Building a superpotential for the arctan-regularized Coulomb potential, one function at a time

In the continuum in three dimensions, H = −½∇² + V(r) in atomic units, with V(r) = −arctan(4r)/r. Bound the lowest level E with ℓ = 3 and with ℓ = 6 by factorizing H. Errors are relative to the binding energy.

Bounds are rounded outwards (lower ones down, upper ones up). Errors come from the printed numbers, unless stated otherwise; those marked "under" are worst cases, rounded up.

For ℓ = 3 and any φ(r), let A = d/dr − 4/r + φ. On reduced radial functions H = ½A†A + L, where L = V + ½(φ′ + 8φ/r − φ²), so E ≥ inf L (Barta), as A†A ≥ 0. If the solution of Au = 0 has a finite norm and energy, it gives the upper bound ⟨L⟩. Maximizing inf L is a convex problem. Of 27 candidate terms, each step adds the one that does best and can be rounded and proved in interval arithmetic, with near ties going to the shorter formula. A few of the others, picked by rank, are compared with it, using unrounded and uncertified optima. The tables give each step's bounds, L at a few radii, and the time to round and prove the lower bound. Errors are measured from the middle of the node count's interval.

1. Alone, a constant leaves an error of 0.45%. Using 1/(50 + r) instead would make it 11 times as large, and using e^(−0.02r) instead would make it 13 times as large. With φ = 0.38, L = 1.52/r − 0.0722 − arctan(4r)/r ≥ −0.07479, tightest at r ≈ 9.8. Here u = r⁴ exp(−0.38r).
2. Adding r/(4 + r²) removes 91% of the error. That gain would be 96% as large with r/√(100 + r²), 78% with e^(−0.1r) and under 1% with 1/r. With φ = 0.38596 − 0.071r/(4 + r²), L = 1.54384/r − 0.0744825608 − arctan(4r)/r − 0.3195/(4 + r²) + 0.02740316r/(4 + r²) + 0.0684795r²/(4 + r²)² ≥ −0.074483, tightest at r ≈ 9.8 and ∞. Here u = r⁴ (4 + r²)^(0.0355) exp(−0.38596r).
3. Adding r/√(4 + r²) removes 84% of the error. That gain would be 92% as large with e^(−0.5r), 64% with r/(100 + r²) and under 1% with 1/r. With φ = 0.346 − 0.062r/(4 + r²) + 0.039587r/√(4 + r²), L = 1.384/r − 0.059858 − arctan(4r)/r + 0.1781415/√(4 + r²) − 0.013697102r/√(4 + r²) − 0.279/(4 + r²) + 0.021452r/(4 + r²) − 0.0007835652845r²/(4 + r²) − 0.017339106r²/(4 + r²)^(3/2) + 0.060078r²/(4 + r²)² ≥ −0.0744567, tightest at r ≈ 5.7 and 14.
4. Adding e^(−0.1r) removes 81% of the error. That gain would be 98% as large with 1/(2 + r). With φ = 0.322 − 0.037r/(4 + r²) + 0.06298r/√(4 + r²) − 0.00374e^(−0.1r), φ′ = 0.037(2 + r)(r − 2)/(4 + r²)² + 0.25192/(4 + r²)^(3/2) + 0.000374e^(−0.1r) and L ≥ −0.07445263, tightest at r ≈ 4.4, 9.6 and 16.

A validated node count gives −0.0744516612 < E < −0.0744516611.
step | lower | error | upper | error | L(4) | L(7.9) | L(11) | L(16) | L(20) | time
1 | −0.07479 | 0.45% | −0.0744481 | 0.0048% | −0.06929 | −0.07463 | −0.07475 | −0.07440 | −0.07411 | 7 ms
2 | −0.074483 | 0.042% | −0.07445145 | 0.00028% | −0.07337 | −0.074472 | −0.074482 | −0.074474 | −0.074472 | 30 ms
3 | −0.0744567 | 0.0068% | −0.074451650 | 0.000015% | −0.0743548 | −0.0744520 | −0.0744551 | −0.0744555 | −0.0744504 | 50 ms
4 | −0.07445263 | 0.0013% | −0.0744516599 | 1.7×10⁻⁶% | −0.07444986 | −0.07445216 | −0.07445254 | −0.07445261 | −0.07445119 | 90 ms

Refitting without one term multiplies the final unrounded error by 3200 (a constant), 13 (r/(4 + r²)), 33 (r/√(4 + r²)) and 5.1 (e^(−0.1r)). At step 3 the dual optimum (uncertified), the lowest-energy distribution that these terms can't rule out, puts probabilities 0.183 and 0.817 at r ≈ 5.91 and 12.8. Its ⟨r⟩ ≈ 11.5 and ⟨V⟩ ≈ −0.146 compare with the true 11.8 and −0.146.

For ℓ = 6, L = V + ½(φ′ + 14φ/r − φ²).

1. Alone, a constant leaves an error of 0.084%. Using 1/(100 + r) instead would make it 45 times as large, and using e^(−0.01r) instead would make it 59 times as large. With φ = 0.222, L = 1.554/r − 0.024642 − arctan(4r)/r ≥ −0.024925, tightest at r ≈ 30. Here u = r⁷ exp(−0.222r).
2. Adding r/√(400 + r²) removes 97% of the error. That gain would be 94% as large with e^(−0.05r). With φ = 0.2178 + 0.004933r/√(400 + r²), L = 1.5246/r − 0.02371842 − arctan(4r)/r + 0.0369975/√(400 + r²) − 0.0010744074r/√(400 + r²) − 0.0000121672445r²/(400 + r²) − 0.0024665r²/(400 + r²)^(3/2) ≥ −0.02490469, tightest at r ≈ 20 and 38. Here u = r⁷ exp(−0.2178r − 0.004933√(400 + r²)).

A validated node count gives −0.0249039584 < E < −0.0249039583.
step | lower | error | upper | error | L(20) | L(25) | L(33) | L(43) | L(60) | time
1 | −0.024925 | 0.084% | −0.024903900 | 0.00023% | −0.024857 | −0.024914 | −0.024921 | −0.024897 | −0.024852 | 9 ms
2 | −0.02490469 | 0.0029% | −0.02490395807 | under 2×10⁻⁶% | −0.02490462 | −0.02490404 | −0.02490443 | −0.02490435 | −0.02489925 | 40 ms

At step 2 the dual optimum (uncertified), the lowest-energy distribution that these terms can't rule out, puts probabilities 0.22 and 0.78 at r ≈ 20.9 and 36.8. Its ⟨r⟩ ≈ 33.3 and ⟨V⟩ ≈ −0.0496 compare with the true 33.8 and −0.0495.

These factorizations alone put the excitation energy between 0.0495469 and 0.0495487.